Anticommutation bounds for the Kitaev–Heisenberg model on a trivalent cage of 2 triangles, 2 quadrilaterals and 2 pentagons

With Pauli matrices X, Y, Z on 8 sites, H is the sum of
−3XᵢXⱼ − YᵢYⱼ − ZᵢZⱼ on i–j = 1–6, 2–3, 4–5, 7–8
−XᵢXⱼ − 3YᵢYⱼ − ZᵢZⱼ on i–j = 1–3, 2–7, 4–8, 5–6
−XᵢXⱼ − YᵢYⱼ − 3ZᵢZⱼ on i–j = 1–2, 3–4, 5–8, 6–7
Bound its lowest eigenvalue E₀.

Bounds, including those on the stars' eigenvalues, are rounded outwards (lower ones down, upper ones up). Percentages come from the printed bounds.

The 36 terms alone give E₀ ≥ −12×3 − 24×1 = −60. If strings P anticommute in pairs, (Σ cP)² = Σ c². Split H into such groups, and add up their minima:
  −3X₁X₆ − 3Y₅Y₆ ≥ −√18
  −Y₁Y₆ − Z₅Z₆ − X₆X₇ ≥ −√3
  −Z₁Z₆ − X₁X₃ − Y₁Y₂ ≥ −√3
  −3X₂X₃ − 3Y₁Y₃ − 3Z₁Z₂ ≥ −√27
  −Y₂Y₃ − Z₂Z₇ − X₁X₂ ≥ −√3
  −Z₂Z₃ − Y₃Y₄ ≥ −√2
  −3X₄X₅ − 3Y₄Y₈ − 3Z₅Z₈ ≥ −√27
  −Y₄Y₅ − X₄X₈ − 3Z₃Z₄ ≥ −√11
  −Z₄Z₅ − X₅X₆ − Y₅Y₈ ≥ −√3
  −3X₇X₈ − 3Y₂Y₇ − 3Z₆Z₇ ≥ −√27
  −Y₇Y₈ − Z₄Z₈ − X₅X₈ ≥ −√3
  −Z₇Z₈ − X₂X₇ − Y₆Y₇ ≥ −√3
  −Z₁Z₃ − X₃X₄ ≥ −√2
So E₀ ≥ −√18 − 6×√3 − 3×√27 − 2×√2 − √11 ≥ −36.369.

Halving some terms between two groups does better:
  −1.5X₁X₆ − 1.5Y₁Y₃ − 1.5Z₁Z₂ ≥ −√6.75
  −1.5X₁X₆ − 1.5Y₅Y₆ − 1.5Z₆Z₇ ≥ −√6.75
  −0.5Y₁Y₆ − 0.5Z₁Z₃ − 0.5X₁X₂ ≥ −√0.75
  −0.5Y₁Y₆ − 0.5Z₅Z₆ − 0.5X₆X₇ ≥ −√0.75
  −0.5Z₁Z₆ − 0.5X₁X₃ − 0.5Y₁Y₂ ≥ −√0.75
  −0.5Z₁Z₆ − 0.5X₅X₆ − 0.5Y₆Y₇ ≥ −√0.75
  −1.5X₂X₃ − 1.5Y₁Y₃ − 1.5Z₃Z₄ ≥ −√6.75
  −1.5X₂X₃ − 1.5Y₂Y₇ − 1.5Z₁Z₂ ≥ −√6.75
  −0.5Y₂Y₃ − 0.5Z₁Z₃ − 0.5X₃X₄ ≥ −√0.75
  −0.5Y₂Y₃ − 0.5Z₂Z₇ − 0.5X₁X₂ ≥ −√0.75
  −0.5Z₂Z₃ − 0.5X₁X₃ − 0.5Y₃Y₄ ≥ −√0.75
  −0.5Z₂Z₃ − 0.5X₂X₇ − 0.5Y₁Y₂ ≥ −√0.75
  −1.5X₄X₅ − 1.5Y₄Y₈ − 1.5Z₃Z₄ ≥ −√6.75
  −1.5X₄X₅ − 1.5Y₅Y₆ − 1.5Z₅Z₈ ≥ −√6.75
  −0.5Y₄Y₅ − 0.5Z₄Z₈ − 0.5X₃X₄ ≥ −√0.75
  −0.5Y₄Y₅ − 0.5Z₅Z₆ − 0.5X₅X₈ ≥ −√0.75
  −0.5Z₄Z₅ − 0.5X₄X₈ − 0.5Y₃Y₄ ≥ −√0.75
  −0.5Z₄Z₅ − 0.5X₅X₆ − 0.5Y₅Y₈ ≥ −√0.75
  −1.5X₇X₈ − 1.5Y₂Y₇ − 1.5Z₆Z₇ ≥ −√6.75
  −1.5X₇X₈ − 1.5Y₄Y₈ − 1.5Z₅Z₈ ≥ −√6.75
  −0.5Y₇Y₈ − 0.5Z₂Z₇ − 0.5X₆X₇ ≥ −√0.75
  −0.5Y₇Y₈ − 0.5Z₄Z₈ − 0.5X₅X₈ ≥ −√0.75
  −0.5Z₇Z₈ − 0.5X₂X₇ − 0.5Y₆Y₇ ≥ −√0.75
  −0.5Z₇Z₈ − 0.5X₄X₈ − 0.5Y₅Y₈ ≥ −√0.75
So E₀ ≥ −8×√6.75 − 16×√0.75 ≥ −34.642.

Or split H into stars, each with half of each of one site's bonds. Their lowest eigenvalues are at least −3.062 for {1…8}, so E₀ ≥ −24.496.

From above, take a stabilizer state with X₁X₆ = X₂X₃ = X₄X₅ = X₇X₈ = X₁X₃ = X₂X₇ = X₄X₈ = +1. Then X₅X₆ = X₁X₆·X₂X₃·X₄X₅·X₇X₈·X₁X₃·X₂X₇·X₄X₈ = +1, X₁X₂ = X₂X₃·X₁X₃ = +1, X₃X₄ = X₂X₃·X₇X₈·X₂X₇·X₄X₈ = +1, X₅X₈ = X₄X₅·X₄X₈ = +1 and X₆X₇ = X₁X₆·X₂X₃·X₁X₃·X₂X₇ = +1. The other 24 terms average 0, as each anticommutes with one of these (Y₁Y₆ with X₁X₃, Z₁Z₆ with X₁X₃, Y₂Y₃ with X₁X₃, Z₂Z₃ with X₁X₃, Y₄Y₅ with X₄X₈, Z₄Z₅ with X₄X₈, Y₇Y₈ with X₂X₇, Z₇Z₈ with X₂X₇, …). So E₀ ≤ −4×3 − 8×1 = −20.

Diagonalization certifies −22.09159 ≤ E₀ ≤ −22.09158. Relative to that upper bound, the groups are 57% off, the stars 11% and the stabilizer state 9.5%. A moment bound minimizes ⟨H⟩ requiring only ⟨O†O⟩ ≥ 0, for O in the span of 1 and:
  the 24 single Paulis (48 moments after symmetry): no gain over −60
  the 36 terms, knowing only which anticommute (Lovász): E₀ ≥ −34.642, 57% off
  the terms, with their true products (240 moments): E₀ ≥ −24.193, 9.5% off
  + all strings on a site or bond (495 moments, 0.1 s): E₀ ≥ −23.330, 5.6% off
  + products of touching terms (1569 moments, 4 s): E₀ ≥ −22.117, 0.12% off
  + products of any two terms (3420 moments, 110 s): E₀ ≥ −22.09159, <0.001% off

Uncertified means of each type of term:
term | Lovász | last relaxation | a ground state
XX on 1–6, 2–3, 4–5, … | 0.577 | 0.552 | 0.552
YY on 1–6, 2–3, 4–5, … | 0.577 | 0.464 | 0.464
ZZ on 1–6, 2–3, 4–5, … | 0.577 | −0.140 | −0.140
XX on 1–3, 2–7, 4–8, … | 0.577 | 0.464 | 0.464
YY on 1–3, 2–7, 4–8, … | 0.577 | 0.552 | 0.552
ZZ on 1–3, 2–7, 4–8, … | 0.577 | −0.140 | −0.140
XX on 1–2, 3–4, 5–8, … | 0.577 | 0.303 | 0.303
YY on 1–2, 3–4, 5–8, … | 0.577 | 0.303 | 0.303
ZZ on 1–2, 3–4, 5–8, … | 0.577 | 0.318 | 0.318